Sharing out the kinetic energy in LiHe₄H₂¹²⁺ as a piece of the body-centred cubic lattice

Nuclei 1–7, of charges 3, 2, 1, 1, 2, 2, 2, are fixed at (0,0,1), (0,2,1), (1,1,0), (1,1,2), (1,3,0), (2,0,1) and (3,1,2), in units of 0.8/√3. An electron in ℝ³, at distances r₁, …, r₇ from them, has H = −½Δ − 3/r₁ − 2/r₂ − 1/r₃ − 1/r₄ − 2/r₅ − 2/r₆ − 2/r₇ in atomic units. How well do fragments of fewer than 7 nuclei bound its ground energy E from below?

Bounds are rounded outwards (lower ones down, upper ones up). Gaps, and the percentages of them closed, come from the printed bounds.

The point group C₂ makes the sites within {2,6}, {3,4} and {5,7} equivalent. The distances are
site | to 1 | to 2 | to 3 | to 4 | to 5 | to 6 | to 7
1 | 0 | 0.924 | 0.8 | 0.8 | 1.53 | 0.924 | 1.53
2 | 0.924 | 0 | 0.8 | 0.8 | 0.8 | 1.31 | 1.53
3 | 0.8 | 0.8 | 0 | 0.924 | 0.924 | 0.8 | 1.31
5 | 1.53 | 0.8 | 0.924 | 1.31 | 0 | 1.53 | 1.6

If H is an average of Hamiltonians with charges on fewer sites, E is at least the average of their ground energies, since H's ground state is a trial state for each of these fragments. If each fragment's weight is shared among its images under C₂, it's enough to match the total charges 3 on {1}, 4 on {2,6}, 2 on {3,4} and 4 on {5,7}. Single atoms do best with charge 13 each and the weights 3/13, 4/13, 2/13 and 4/13, which gives E ≥ −84.5. For more sites, a search with linear programs picks weights, and charges in steps of 1. Beyond pairs it skips some sets of sites, favouring the most spread out. Pairs are certified in spheroidal coordinates, larger fragments by Birman–Schwinger.

With nearest-neighbour pairs:
−½Δ − 7/r₁ − 4/r₃ (sites 0.8 apart) ≥ −29.55, weight 1/7
−½Δ − 7/r₁ − 5/r₃ ≥ −30.84, weight 2/7
−½Δ − 7/r₂ − 7/r₅ (sites 0.8 apart) ≥ −34.04, weight 4/7
The charges add up: (1/7)(7) + (2/7)(7) = 3 on {1}; (4/7)(7) = 4 on {2,6}; (1/7)(4) + (2/7)(5) = 2 on {3,4}; (4/7)(7) = 4 on {5,7}. So E ≥ −(1/7)(29.55) − (2/7)(30.84) − (4/7)(34.04) ≥ −32.49.

With all pairs:
−½Δ − 6/r₁ − 6/r₅ (sites 1.53 apart) ≥ −21.96, weight 1/2
−½Δ − 7/r₂ − 7/r₆ (sites 1.31 apart) ≥ −29.92, weight 2/7
−½Δ − 7/r₃ − 7/r₄ (sites 0.924 apart) ≥ −32.50, weight 1/14
−½Δ − 7/r₃ − 7/r₇ (sites 1.31 apart) ≥ −29.92, weight 1/7
The charges add up: (1/2)(6) = 3 on {1}; (2/7)(14) = 4 on {2,6}; (1/14)(14) + (1/7)(7) = 2 on {3,4}; (1/2)(6) + (1/7)(7) = 4 on {5,7}. So E ≥ −(1/2)(21.96) − (2/7)(29.92) − (1/14)(32.50) − (1/7)(29.92) ≥ −26.13.

With triples:
−½Δ − 4/r₁ − 5/r₂ − 5/r₆ (sites 0.924, 0.924, 1.31 apart) ≥ −21.47, weight 11/30
−½Δ − 4/r₁ − 4/r₅ − 4/r₇ (sites 1.53, 1.53, 1.6 apart) ≥ −13.60, weight 23/60
−½Δ − 5/r₂ − 4/r₃ − 5/r₆ (sites 0.8, 1.31, 0.8 apart) ≥ −22.65, weight 1/30
−½Δ − 4/r₃ − 4/r₄ − 4/r₅ (sites 0.924, 0.924, 1.31 apart) ≥ −17.51, weight 3/20
−½Δ − 5/r₃ − 5/r₄ − 5/r₅ ≥ −24.02, weight 1/15
The charges add up: (11/30)(4) + (23/60)(4) = 3 on {1}; (11/30)(10) + (1/30)(10) = 4 on {2,6}; (1/30)(4) + (3/20)(8) + (1/15)(10) = 2 on {3,4}; (23/60)(8) + (3/20)(4) + (1/15)(5) = 4 on {5,7}. So E ≥ −(11/30)(21.47) − (23/60)(13.60) − (1/30)(22.65) − (3/20)(17.51) − (1/15)(24.02) ≥ −18.07.

With quadruples:
−½Δ − 3/r₁ − 2/r₂ − 3/r₅ − 3/r₆ (sites 0.924, 1.53, 0.924, 0.8, 1.31, 1.53 apart) ≥ −12.87, weight 20/67
−½Δ − 4/r₁ − 3/r₂ − 4/r₅ − 4/r₆ ≥ −19.30, weight 24/67
−½Δ − 3/r₁ − 3/r₃ − 3/r₄ − 4/r₅ (sites 0.8, 0.8, 1.53, 0.924, 0.924, 1.31 apart) ≥ −17.18, weight 41/201
−½Δ − 3/r₁ − 3/r₃ − 3/r₅ − 4/r₇ (sites 0.8, 1.53, 1.53, 0.924, 1.31, 1.6 apart) ≥ −15.19, weight 4/201
−½Δ − 3/r₃ − 3/r₄ − 3/r₅ − 3/r₇ (sites 0.924, 0.924, 1.31, 1.31, 0.924, 1.6 apart) ≥ −14.58, weight 8/67
The charges add up: (20/67)(3) + (24/67)(4) + (41/201)(3) + (4/201)(3) = 3 on {1}; (20/67)(5) + (24/67)(7) = 4 on {2,6}; (41/201)(6) + (4/201)(3) + (8/67)(6) = 2 on {3,4}; (20/67)(3) + (24/67)(4) + (41/201)(4) + (4/201)(7) + (8/67)(6) = 4 on {5,7}. So E ≥ −(20/67)(12.87) − (24/67)(19.30) − (41/201)(17.18) − (4/201)(15.19) − (8/67)(14.58) ≥ −16.31.

All 7 nuclei together, with 9 Sturmian shells each, give −15.168 ≤ E ≤ −15.078 in 1.7 s. Gaps are measured from −15.078.
fragments | site sets tried | lower | gap/(−E) | previous gap closed | added time
atoms | 4 | −84.5 | 460% | – | –
nearest-neighbour pairs | 3 | −32.49 | 115% | 75% | 0.2 s
all pairs | 11 | −26.13 | 73% | 37% | 0.5 s
triples | 12 | −18.07 | 20% | 73% | 25 s
quadruples | 9 | −16.31 | 8.2% | 59% | 38 s

By weight, the chosen pairs are 1.39 apart, against 1.08 over all 21 pairs. Searching again without one pair and its equivalents takes −26.13 to −27.22 for {1,5}, −26.75 for {2,6}, −26.30 for {3,4} and −26.19 for {3,7}. The pair bound lets each fragment choose its own state, with these uncertified moments:
state | ⟨−½Δ⟩ | ⟨1/r⟩ at 1 | ⟨1/r⟩ at 2,6 | ⟨1/r⟩ at 3,4 | ⟨1/r⟩ at 5,7
{1,5}, charges 6, 6 | 17.8 | 3.31 | – | – | 3.31
{2,6}, charges 7, 7 | 24.2 | – | 3.86 | – | –
{3,4}, charges 7, 7 | 22.9 | – | – | 3.96 | –
{3,7}, charges 7, 7 | 24.2 | – | – | 3.86 | 3.86
all 7 | 3.7 | 2.19 | 1.42 | 1.58 | 0.857
On average they pay 20.9 of kinetic energy for 47.0 of attraction, where the real state pays 3.7 for 18.8.

The nuclei repel by at least 67.58, so the −32.49 from nearest-neighbour pairs, unlike the atoms' bound, puts this geometry above −4.5, the energy of Li²⁺ and 6 distant bare nuclei.